Proving Temple's hypothesis for ¹A₁, ³B₂ and ¹B₂ in Li₂H⁵⁺ (isosceles triangle with apex angle 90°, R = 1 bohr)

Two electrons move in the continuum around fixed nuclei: Li(1) and Li(2) are each a distance R from H, at an angle of 90°, where R = 1. In atomic units Ĥ = h₁ + h₂ + 1/r₁₂, with h = −∇²/2 − 3/r_Li(1) − 1/r_H − 3/r_Li(2). Energies omit the nuclear repulsion, 2·3/1 + 9/1.4142 ≈ 12.364. The point group is C2v, with Li(1) at (0, 0.71, −0.10), H at (0, 0, 0.61) and Li(2) at (0, −0.71, −0.10). In each of the sectors ¹A₁ (totally symmetric), ³B₂ (transforming like y) and ¹B₂, the levels are E₀ ≤ E₁ ≤ …, with each multiplet counted once. How much repulsion must a bound on E₁ keep for Temple's inequality to bound E₀?

Bounds are rounded outwards (lower ones and ρ down, upper ones up). Gaps and widths come from the printed numbers, and the gaps are rounded up.

For a normalized ψ of K symmetrized correlated Gaussians, λ = ⟨Ĥ⟩ is an upper bound and r = (Ĥ − λ)ψ is the residual. If λ < ρ ≤ E₁, then (Ĥ − E₀)(Ĥ − ρ) ≥ 0, which gives Temple's E₀ ≥ λ − ‖r‖²/(ρ − λ). Even with half its kinetic energy, h is certified to stay above −13.3. So with T the electrons' kinetic energy and any s > 0, Ĥ + c ≥ (T + s)/2 for c = 26.6 + s/2. Dividing the product by Ĥ + c discounts the residual's short wavelengths, and gives the weighted bound E₀ ≥ λ − μ(ρ + c)/(ρ − λ) for a certified μ ≥ 2⟨r|(T + s)⁻¹|r⟩. Both norms are rounded up far enough to cover the rounding of λ.

The states of h below −1.19 are counted by the eigenvalues above 1 of its Birman–Schwinger kernel. Expanding that in 1950 Sturmians, with a bound on the rest, shows that eigenvalue number 30 is at most 0.974, so there are only 29: 12×a₁ + 7×b₂ + 7×b₁ + 3×a₂. Gaussian orbitals |i⟩ approximate those, and 3×a₁ + 2×b₂ + a₂ + b₁ more, marked °, allow for correlation. Bounds on their residuals prove h ≥ Σ eᵢ|i⟩⟨i| − 1.19(1 − P), where P projects on all 36. These are the main ones used below, with their radius about the centre of charge, their mean inverse distance from each kind of centre (which shows where they sit) and their e:

orbital | √⟨r²⟩ | ⟨1/r_Li(1)⟩ | ⟨1/r_H⟩ | e
1a₁ | 0.797 | 1.79 | 1.19 | −8.109
1b₂ | 0.897 | 1.99 | 0.99 | −7.205
2a₁ | 1.10 | 1.00 | 1.65 | −4.426
3a₁ | 1.3 | 1.08 | 0.83 | −3.493
2b₂ | 1.7 | 0.77 | 0.78 | −2.836
3b₂ | 2.0 | 0.72 | 0.56 | −2.689
6a₁ | 2.4 | 0.51 | 0.66 | −2.141
7b₂ | 3.6 | 0.40 | 0.34 | −1.484
12a₁ | 4.2 | 0.32 | 0.38 | −1.274
9b₂° | 2.1 | 1.48 | 0.74 | −0.386
15a₁° | 2.2 | 0.98 | 1.36 | −0.236

Without repulsion a configuration has its bare energy, the sum of its e. A state with an electron outside P is only known to lie above −8.109 − 1.19 = −9.299, a ceiling on every bound from these orbitals. Bazley's projection restores part of the repulsion: by Cauchy–Schwarz, 1/r₁₂ is at least the operator that is (Q r₁₂ Q)⁻¹ on a set Q of configurations and 0 elsewhere, so that replacement lowers every level. A bound is set either by an eigenvalue of the matrix inside Q or by something left outside. Q starts from the lowest two configurations. Each later step adds the lowest one outside if that holds the bound down, and otherwise the one that gains most at that step. The first few give a certificate: with their bare energies D on a diagonal and a rounded matrix M ≥ Q r₁₂ Q, completing squares in D + M⁻¹ − x leaves as many negative ones as there are eigenvalues below x. That is done with the exact M⁻¹ and shown rounded, without terms under 0.0005, and rounding M and x can leave it a little below the table's row for the same configurations. The conclusions use each table's last row, and not these short certificates. Each table also shows how far below λ the two bounds on E₀ fall with that ρ, rounded up.

¹A₁ has 15·16/2 (a₁⊗a₁) + 9·10/2 (b₂⊗b₂) + 8·9/2 (b₁⊗b₁) + 4·5/2 (a₂⊗a₂) = 211 configurations. With K = 256 (45 s), λ = −15.0509154, ‖r‖² = 0.327, s = 5, c = 29.1 and μ = 3.55×10⁻⁶.

added to Q | its bare energy | ρ set by | ρ | ρ − λ | Temple gap | weighted gap
nothing |  | (1b₂)² | −14.410 | 0.6409154 | 0.511 | 0.0000814
(1a₁)² | −8.109 − 8.109 = −16.218 | (1b₂)² | −14.410 | 0.6409154 | 0.511 | 0.0000814
(1b₂)² | −7.205 − 7.205 = −14.410 | Q's matrix | −13.330 | 1.7209154 | 0.191 | 0.0000326
1a₁ 3a₁ | −8.109 − 3.493 = −11.602 | Q's matrix | −13.305 | 1.7459154 | 0.188 | 0.0000322
1b₂ 3b₂ | −7.205 − 2.689 = −9.894 | Q's matrix | −13.289 | 1.7619154 | 0.186 | 0.0000319
1b₂ 9b₂° | −7.205 − 0.386 = −7.591 | Q's matrix | −13.276 | 1.7749154 | 0.185 | 0.0000317
1b₂ 7b₂ | −7.205 − 1.484 = −8.689 | Q's matrix | −13.266 | 1.7849154 | 0.184 | 0.0000315
all 211 |  | Q's matrix | −13.142 | 1.9089154 | 0.172 | 0.0000297

Dropping the repulsion already gives ρ > λ. For the first three, with x = −13.307:

rows of M | rows of M⁻¹, to four decimals | diagonal of D + M⁻¹ − x
1.020  −0.359  0.106 | 1.1058  0.3505  −0.0198 | −1.8052
−0.359  1.118  −0.260 | 0.3505  1.0485  0.1784 | −0.0545
0.106  −0.260  1.320 | −0.0198  0.1784  0.7943 | 2.4993

The quadratic form is about 2.499(v₃ − 0.008v₁ + 0.071v₂)² − 1.805(v₁ − 0.195v₂)² + 0.0013v₂². Outside Q nothing is below 1a₁ 2a₁ at −12.535, so E₁ ≥ −13.307, against the table's −13.305.

³B₂ has 15·9 (a₁⊗b₂) + 8·4 (b₁⊗a₂) = 167 configurations. With K = 256 (45 s), λ = −14.54696399, ‖r‖² = 0.343, s = 5, c = 29.1 and μ = 1.37×10⁻⁶.

added to Q | its bare energy | ρ set by | ρ | ρ − λ | Temple gap | weighted gap
nothing |  | 1b₂ 2a₁ | −11.631 | 2.91596399 | 0.118 | 0.00000821
1a₁ 1b₂ | −8.109 − 7.205 = −15.314 | 1b₂ 2a₁ | −11.631 | 2.91596399 | 0.118 | 0.00000821
1b₂ 2a₁ | −7.205 − 4.426 = −11.631 | 1a₁ 2b₂ | −10.945 | 3.60196399 | 0.0953 | 0.00000691
1a₁ 2b₂ | −8.109 − 2.836 = −10.945 | Q's matrix | −10.902 | 3.64496399 | 0.0942 | 0.00000684
1b₂ 6a₁ | −7.205 − 2.141 = −9.346 | Q's matrix | −10.891 | 3.65596399 | 0.0939 | 0.00000683
2a₁ 3b₂ | −4.426 − 2.689 = −7.115 | Q's matrix | −10.883 | 3.66396399 | 0.0937 | 0.00000682
1b₂ 15a₁° | −7.205 − 0.236 = −7.441 | Q's matrix | −10.878 | 3.66896399 | 0.0935 | 0.00000681
all 167 |  | Q's matrix | −10.842 | 3.70496399 | 0.0926 | 0.00000676

Dropping the repulsion already gives ρ > λ. For the first three, with x = −10.903:

rows of M | rows of M⁻¹, to four decimals | diagonal of D + M⁻¹ − x
1.436  −0.094  −0.079 | 0.7017  0.0510  0.0352 | −3.7093
−0.094  1.378  −0.123 | 0.0510  0.7340  0.0538 | 0.0060
−0.079  −0.123  1.753 | 0.0352  0.0538  0.5758 | 0.5338

The quadratic form is about −3.709(v₁ − 0.014v₂ − 0.009v₃)² + 0.534(v₃ + 0.102v₂)² + 0.0012v₂². Outside Q nothing is below 1a₁ 3b₂ at −10.798, so E₁ ≥ −10.903, against the table's −10.902.

¹B₂ has 15·9 (a₁⊗b₂) + 8·4 (b₁⊗a₂) = 167 configurations. With K = 256 (45 s), λ = −13.5508943, ‖r‖² = 0.318, s = 5, c = 29.1 and μ = 2.96×10⁻⁶.

added to Q | its bare energy | ρ set by | ρ | ρ − λ | Temple gap | weighted gap
nothing |  | 1b₂ 2a₁ | −11.631 | 1.9198943 | 0.166 | 0.0000270
1a₁ 1b₂ | −8.109 − 7.205 = −15.314 | 1b₂ 2a₁ | −11.631 | 1.9198943 | 0.166 | 0.0000270
1b₂ 2a₁ | −7.205 − 4.426 = −11.631 | 1a₁ 2b₂ | −10.945 | 2.6058943 | 0.123 | 0.0000207
1a₁ 2b₂ | −8.109 − 2.836 = −10.945 | Q's matrix | −10.853 | 2.6978943 | 0.118 | 0.0000201
1b₂ 6a₁ | −7.205 − 2.141 = −9.346 | Q's matrix | −10.840 | 2.7108943 | 0.118 | 0.0000200
1b₂ 15a₁° | −7.205 − 0.236 = −7.441 | Q's matrix | −10.834 | 2.7168943 | 0.118 | 0.0000200
1b₂ 12a₁ | −7.205 − 1.274 = −8.479 | Q's matrix | −10.827 | 2.7238943 | 0.117 | 0.0000199
all 167 |  | Q's matrix | −10.791 | 2.7598943 | 0.116 | 0.0000197

Dropping the repulsion already gives ρ > λ. For the first three, with x = −10.854:

rows of M | rows of M⁻¹, to four decimals | diagonal of D + M⁻¹ − x
0.717  −0.108  −0.077 | 1.4231  0.1315  0.0801 | −3.0369
−0.108  1.303  −0.221 | 0.1315  0.7966  0.1075 | 0.0196
−0.077  −0.221  1.732 | 0.0801  0.1075  0.5946 | 0.5036

The quadratic form is about −3.037(v₁ − 0.043v₂ − 0.026v₃)² + 0.506(v₃ + 0.219v₂)² + 0.0009v₂². Outside Q nothing is below 1a₁ 3b₂ at −10.798, so E₁ ≥ −10.854, against the table's −10.853.

Below, E₀ is enclosed by λ and the smallest gap. Separate Ritz calculations bound E₁ from above. The width of E₀'s enclosure is given relative to the ionization energy (the ion's ground energy, from a separate trial function, less this level's upper bound: −8.105 + 15.050 = 6.945 for ¹A₁, −8.105 + 14.546 = 6.441 for ³B₂, −8.105 + 13.550 = 5.445 for ¹B₂).

sector | leading configurations of E₀ → E₁ (uncertified) | E₀ | width | E₁ | E₁ − E₀
¹A₁ | (1a₁)² (92%) → (1b₂)² (89%) | [−15.0509451, −15.0509154] | 0.00043% | [−13.142, −13.000] | [1.908, 2.051]
³B₂ | 1a₁ 1b₂ (over 99%) → 1b₂ 2a₁ (97%) | [−14.54697075, −14.54696399] | 0.00010% | [−10.842, −10.813] | [3.704, 3.734]
¹B₂ | 1a₁ 1b₂ (97%) → 1b₂ 2a₁ (85%) | [−13.5509140, −13.5508943] | 0.00036% | [−10.791, −10.746] | [2.759, 2.805]

The second Ritz value of ψ's Gaussians, −10.796 in ³B₂ and −10.652 in ¹B₂, is above E₁ and would be a false ρ. The lowest triplet is ³B₂, as the same methods give ³A₁ ≥ −11.727, ³B₁ ≥ −11.278 and ³A₂ ≥ −10.407.